Randomly cut springs in a harmonic zigzag chain: the zero-point energy

Atoms of mass 1 on the infinite zigzag chain (short bonds join i to i + 1, and long bonds i to i + 2) have one displacement x each. A site has 2 short bonds and 2 long bonds. A bond costs ½K(x_i − x_j)², with K = 4 (short) and 1 (long), and each site has a tether 2x². Independently, with probability 1/4, each long bond is removed.
Bound the quantum ground-state energy per atom, e, with ħ = 1.

Bounds and ranges, including those in percent, are rounded outwards (lower ends down, upper ends up). Gaps and other percentages come from the printed bounds.

Let ξ = 1 or 0 be the factor on a long bond's stiffness, so that ξ_k = ⟨ξᵏ⟩ = 3/4 for every k ≥ 1. With D the force-constant matrix in mass-weighted coordinates, e = ½ tr √D per atom. This is 1.819990 to 1.819991 if every ξ = 1, and 1.677609 to 1.677610 if every ξ = 0. It is jointly concave in the ξ's and, as a trace norm, jointly convex in their square roots. By Jensen's inequality, the uniform crystal with ξ = 3/4 gives e ≤ 1.7860, and that with ξ = 9/16 = ⟨√ξ⟩² gives e ≥ 1.7598. Raising one ξ lowers D^(−1/2), and with it the slope of e in any other, so e is also concave in the probability. Two pure domains thus give e ≥ 3/4 × 1.819990 + 1/4 × 1.677609 ≥ 1.7843.

At most μ₀ = 1 mode per atom can have ω > 0. The moments μ_k = tr Dᵏ per atom are sums over closed walks on the springs. Staying on one has the weight K(1/m_i + 1/m_j), and stepping to another at the same atom ±K/m (a tether is a spring with one end fixed). Using one long bond j times brings a factor ξ_j:
μ₁ = 12 + 2ξ₁ = 27/2
μ₂ = 176 + 48ξ₁ + 4ξ₂ + 2ξ₁² = 1729/8
μ₃ = 2880 + 960ξ₁ + 144ξ₂ + 72ξ₁² + 8ξ₃ + 12ξ₁ξ₂ = 15045/4
μ₄ = 49920 + 18432ξ₁ + 3712ξ₂ + 1856ξ₁² + 384ξ₃ + 576ξ₁ξ₂ + 16ξ₄ + 32ξ₁ξ₃ + 18ξ₂² + 4ξ₁²ξ₂ = 1091613/16

Now 2e sums ω over the modes, and μ_k sums ω²ᵏ. By Hölder's inequality, e ≤ ½√(μ₀μ₁) ≤ 1.8372 and e ≥ ½√(μ₁³/μ₂) ≥ 1.6870. Polynomials that are nonnegative for ω ≥ 0 and have no odd power beyond ω, summed over the modes, do better:
(ω − 3)²(ω − 4)²(ω² + 14ω + 61) = ω⁶ − 62ω⁴ + 2245ω² − 8232ω + 8784 ≥ 0, so 16464e ≤ 8784μ₀ + 2245μ₁ − 62μ₂ + μ₃, or e ≤ 1.7890.
ω(ω − 3)²(ω − 4)²(61ω³ + 854ω² + 4309ω + 8232) = 61ω⁸ − 3194ω⁶ + 64621ω⁴ − 762480ω² + 1185408ω ≥ 0, so 2370816e ≥ 762480μ₁ − 64621μ₂ + 3194μ₃ − 61μ₄, or e ≥ 1.7626.

Such polynomials with n double roots need the moments up to μ_2n, and the best roots are Gauss nodes. The moments are exact, from an expansion in the fluctuations of ξ with the listed number of terms.
n | μ_2n/μ_(2n−1) | terms | e ≥ | e ≤ | gap/upper bound | seconds from n − 1 to n
2 | 18.1 | 36 | 1.7725 | 1.7873 | 0.83% | 0.003
3 | 18.8 | 130 | 1.78334 | 1.78509 | 0.098% | 0.003
4 | 19.1 | 444 | 1.784713 | 1.784930 | 0.012% | 0.005
5 | 19.3 | 1438 | 1.784887 | 1.784916 | 0.0016% | 0.01
6 | 19.4 | 4320 | 1.784910 | 1.784915 | 0.00028% | 0.03
In all, 1.784910 ≤ e ≤ 1.784915.

The random mixture lies 0.028% to 0.030% above two pure domains. At other probabilities, with n = 11:
probability | μ₁ | μ₂ | e ≥ | e ≤ | excess over domains
0.1 | 13.8 | 224.42 | 1.806001 | 1.806002 | 0.013% to 0.014%
0.5 | 13 | 202.5 | 1.749490 | 1.749491 | 0.039% to 0.040%
0.75 | 12.5 | 189.125 | 1.713722 | 1.713723 | 0.030% to 0.031%
0.9 | 12.2 | 181.22 | 1.692096 | 1.692097 | 0.014% to 0.015%